Temple and Schur bounds for Cu₅ as an edge-capped square

All 5 sites are Cu²⁺ (s = 1/2). H = Σ J Sᵢ·Sⱼ over 6 bonds (model values, cm⁻¹):
J = 30 on 1–2, 1–4, 2–3
J = 20 on 3–4
J = −10 on 1–5, 2–5
Bound E(S), the lowest energy of total spin S, and find the ground state's spin.

Bounds are rounded outwards (lower ones down, upper ones up), and the terms of Schur's sum are rounded up. Errors and differences come from the printed numbers.

With S(…) summing spins, H is H₀ = 30 S(1,3)·S(2,4) − 10 S(1,2,3,4)·S₅ plus V = −10 S₃·S₄ + 10 S₃·S₅ + 10 S₄·S₅. If S(1,3), S(2,4) and S(1,2,3,4) have spins a, b and c, H₀ has Kambe's levels ε = −15 a(a+1) − 15 b(b+1) + 20 c(c+1) − 5 S(S+1) + 3.75. Piece by piece,
  10 S₅·S(3,4) ≥ −10×(1/2)×(1 + 1) = −10
  −10 S₃·S₄ ≥ −10×(1/2)×(1/2) = −2.5
So V ≥ −10 − 2.5 = −12.5.

By Weyl, a sector's nth level is at least its nth ε − 12.5; ρ is this bound for n = 2. Its first Kambe state has ⟨H⟩ = η ≥ E, where each bond of V adds J × projection factors × the dot product of the groups it joins. V's squared elements w to other states follow from 6j symbols, and only nonzero ones are listed. Temple gives E ≥ η − Σw/(ρ − η) if η < ρ. The Schur complement gives E ≥ L if L < ρ and Σ w/(ε − 12.5 − L) ≤ η − L.

S = 1/2, 5 multiplets: (a, b, c) = (1, 1, 0) at ε = −60, (1, 1, 1) at −20, (0, 0, 0) at 0, (0, 1, 1) at 10, …
  η = −60 − 10×(1/2)×(1/2)×(−2) + 0 + 0 = −55, and ρ = −32.5.
  To (0, 0, 0) at 0: w = 10²×3/16 = 18.75
  To (0, 1, 1) at 10: w = 10²×1/16 = 6.25
  To (1, 0, 1) at 10: w = 10²×1/16 = 6.25
  Temple: E ≥ −55 − 31.25/22.5 ≥ −56.389.
  Schur: L = −55.67 works, as 18.75/43.17 + 6.25/53.17 + 6.25/53.17 ≤ 0.4344 + 0.1176 + 0.1176 = 0.6696 ≤ 0.67.

S = 3/2, 4 multiplets: (a, b, c) = (1, 1, 1) at ε = −35, (0, 1, 1) at −5, (1, 0, 1) at −5, (1, 1, 2) at 45.
  η = −35 − 10×(1/2)×(1/2)×(−1) + 10×(1/4)×(1/2) + 10×(1/4)×(1/2) = −30, and ρ = −17.5.
  To (0, 1, 1) at −5: w = (−2×10 + 10)²×1/32 = 3.125
  To (1, 0, 1) at −5: w = (−2×10 + 10)²×1/32 = 3.125
  Temple: E ≥ −30 − 6.25/12.5 ≥ −30.500.
  Schur: L = −30.482 works, as 3.125/12.982 + 3.125/12.982 ≤ 0.2408 + 0.2408 = 0.4816 ≤ 0.482.

Diagonalization certifies −55.6174 ≤ E(1/2) ≤ −55.6173. Errors from that upper end, relative to η − E ≈ −55 + 55.6173 = 0.6173, with Schur and Ritz keeping the lowest Kambe states exactly:
  Weyl: ≥ −72.5 (2735%)
  Temple: ≥ −56.389 (125%)
  1 to 2 states: ≥ −55.67 (8.5%), ≤ −55 (100%)
  3 states: ≥ −55.644 (4.3%), ≤ −55.338 (45%)
Second-order perturbation theory, −55 − 18.75/60 − 6.25/70 − 6.25/70 ≈ −55.491, is too high by 20% of η − E.

For other spins Weyl gives E(5/2) ≥ 7.5 from (1, 1, 2). So S = 1/2 is lowest, by between −30.482 + 55.6173 = 25.1353 and −30 + 55.6174 = 25.6174 cm⁻¹.